One biased qubit and two modes with rotating-wave and transverse coupling

With Pauli matrices X, Y, Z and untruncated oscillators a and b, in units of a's quantum,
H = 0.5X + 1.5Z + a†a + 1.5b†b + [(0.4X − 0.4iY)a† + h.c.] + X(b + b†).
Bound the ground energy E from below, by sums of squares and by constraints on the ground state's moments.

Bounds are rounded outwards (lower ones down, upper ones up). Gaps and percentages come from the printed numbers, unless stated otherwise.

H is real. A Ritz state with up to 10 quanta gives E ≤ −1.93854130, which is S ≈ 0.357 below the uncoupled level at −1.5811. Dropping the squares A†A with A = 0.4X − 0.4iY + a and 1.5A†A with A = (2/3)X + b leaves −74/75 + 0.5X + 1.18Z, so E ≥ −2.2683, a gap of 0.92 S.

Any other squares A†A may be dropped too, if what remains acts on the qubit alone. Letting A combine a, a†, b, b† and qubit operators of the same symmetry gives −1.9681, closing 91% of that gap. Further terms in A, the best pair first, with the runners-up in brackets:
Zb and Zb†: −1.9485, 97% closed (in their place, the pair with Xb would reach about −1.9561 and that with Za −1.9603).
iYb and iYb†: −1.9421, 99% closed (in their place, the pair with Xb would reach about −1.9426 and that with Xa −1.9476).
Xb and Xb†: −1.9408, 99% closed (in their place, the pair with Za would reach about −1.9415 and that with iYa −1.9416).

Pruned and rounded, such a certificate is H = R + Σ Qᵢⱼvᵢ†vⱼ, with Q positive semidefinite and given by its lower triangle:
v = (X, iY, Z, a, a†, b, iYb, iYb†, Zb, Zb†),
Q = [0.604; −0.75, 1.06; −0.159, 0.171, 0.099; 0.418, −0.351, 0.008, 0.992; −0.018, 0.049, −0.008, 0, 0.008; 0, 0, 0, 0, 0, 0.001; 0.151, −0.208, −0.059, 0.005, −0.005, 0, 0.053; −0.151, 0.208, 0.059, −0.005, 0.005, 0, −0.052, 0.053; −0.263, 0.676, −0.1, −0.003, 0.094, 0, −0.079, 0.079, 1.26; −0.263, 0.324, 0.1, −0.094, 0.003, 0, −0.079, 0.079, 0.052, 0.133].
Expanding reproduces H's terms with oscillators, for example:
Xa: 0.418 − 0.018 = 0.4
iYa: 0.351 + 0.049 = 0.4
Xb: 0.676 + 0.324 − 0.059 + 0.059 = 1
a†a: 0.992 + 0.008 = 1
b†b: 0.001 + 0.053 + 0.053 + 1.26 + 0.133 = 1.5
b: −0.208 + 0.208 − 0.1 + 0.1 = 0
Za: 0.008 − 0.008 = 0
iYb: 0.263 − 0.263 = 0
Zb: −0.151 + 0.151 = 0
b²: −0.052 + 0.052 = 0
What remains is R = −1.957, so E ≥ −1.957. This short version closes 94% of the first gap.

Allowing every A that is linear in the oscillators is the same as minimizing ⟨H⟩ over moments of degree 2 with all ⟨A†A⟩ ≥ 0, and gives −1.9398. An eigenstate also has ⟨[H, O]⟩ = 0, which that optimum violates. Of the most violated cases, these four gain most, with shares from unrounded bounds:
[H, Zb] = −iY − iYb − 1.5Zb − 0.8(Xab − Xa†b) − 0.8i(Yab + Ya†b) − 2i(Yb² + Yb†b) has the mean 0.013. Imposed alone, it closes 3.4% of what is left.
[H, iYb] = −Z + 3Xb − 1.5iYb − Zb − 0.8(Zab + Za†b) − 2(Zb² + Zb†b) has the mean 0.014. Imposed alone, it closes 1.2% of what is left.
[H, Xb] = −1 − 1.5Xb + 3iYb + 0.8(Zab − Za†b) has the mean 0.0054. Imposed alone, it closes under 1% of what is left.
[H, iYa] = −0.4 − 0.4Z + 3Xa − iYa − Za − 0.8(Za² + Za†a) − 2(Zab + Zb†a) has the mean 0.0050. Imposed alone, it closes under 1% of what is left.
A ground state has ⟨O†[H, O]⟩ ≥ 0 as well, since O cannot lower its energy. The cases that limit the fourth moments are
O = a²: ⟨0.8Xa†²a − 0.8iYa†²a + 2a†²a²⟩ ≤ 0.
O = ab: ⟨Xa†b†a + 0.4Xa†b†b − 0.4iYa†b†b + 2.5a†b†ab⟩ ≤ 0.
O = b²: ⟨2Xb†²b + 3b†²b²⟩ ≤ 0.

In the table O runs over the products whose commutator fits the degree, and ⟨Oᵢ†[H, Oⱼ]⟩ is a positive matrix.
constraints | moments | lower bound | gap/S | time
degree 2: squares | 32 | −1.9398 | 0.0035 | 10 ms
and [H, O] | 32 | −1.93920 | 0.0018 | 10 ms
and O†[H, O] | 32 | −1.93920 | 0.0018 | 20 ms
degree 4: squares alone | 145 | −1.9398 | 0.0035 | 60 ms
and O†[H, O] for O = a², ab, b² | 145 | −1.938590 | 1.4e-4 | 60 ms
and [H, O] | 145 | −1.938563 | 6.1e-5 | 70 ms
and O†[H, O] | 145 | −1.93854133 | 8.4e-8 | 0.1 s
Squares of degree 4 alone gain nothing, as their quartic terms cannot cancel. The solver's residuals are bounded with the ground state's ‖aᵏψ‖ ≤ 0.8ᵏ and ‖bᵏψ‖ ≤ (2/3)ᵏ, which follow from taking those powers for O. Maximizing ⟨H⟩ under the last row's constraints gives E ≤ −1.9385412 with no trial state.

With ⟨H⟩ held below the Ritz bound, the sixth row encloses these moments of the equal mixture of ground states:
moment | first row's optimum (uncertified) | proved
⟨X⟩ | −0.593 | [−0.5972, −0.5970]
⟨Z⟩ | −0.725 | [−0.7256, −0.7254]
⟨Xa⟩ | −0.150 | [−0.1495, −0.1494]
⟨iYa⟩ | −0.014 | [−0.0145, −0.0144]
⟨Xb⟩ | −0.397 | [−0.3943, −0.3942]
⟨a²⟩ | 0.054 | [0.0539, 0.0540]
⟨a†a⟩ | 0.060 | [0.0601, 0.0603]
⟨b†b⟩ | 0.207 | [0.2051, 0.2052]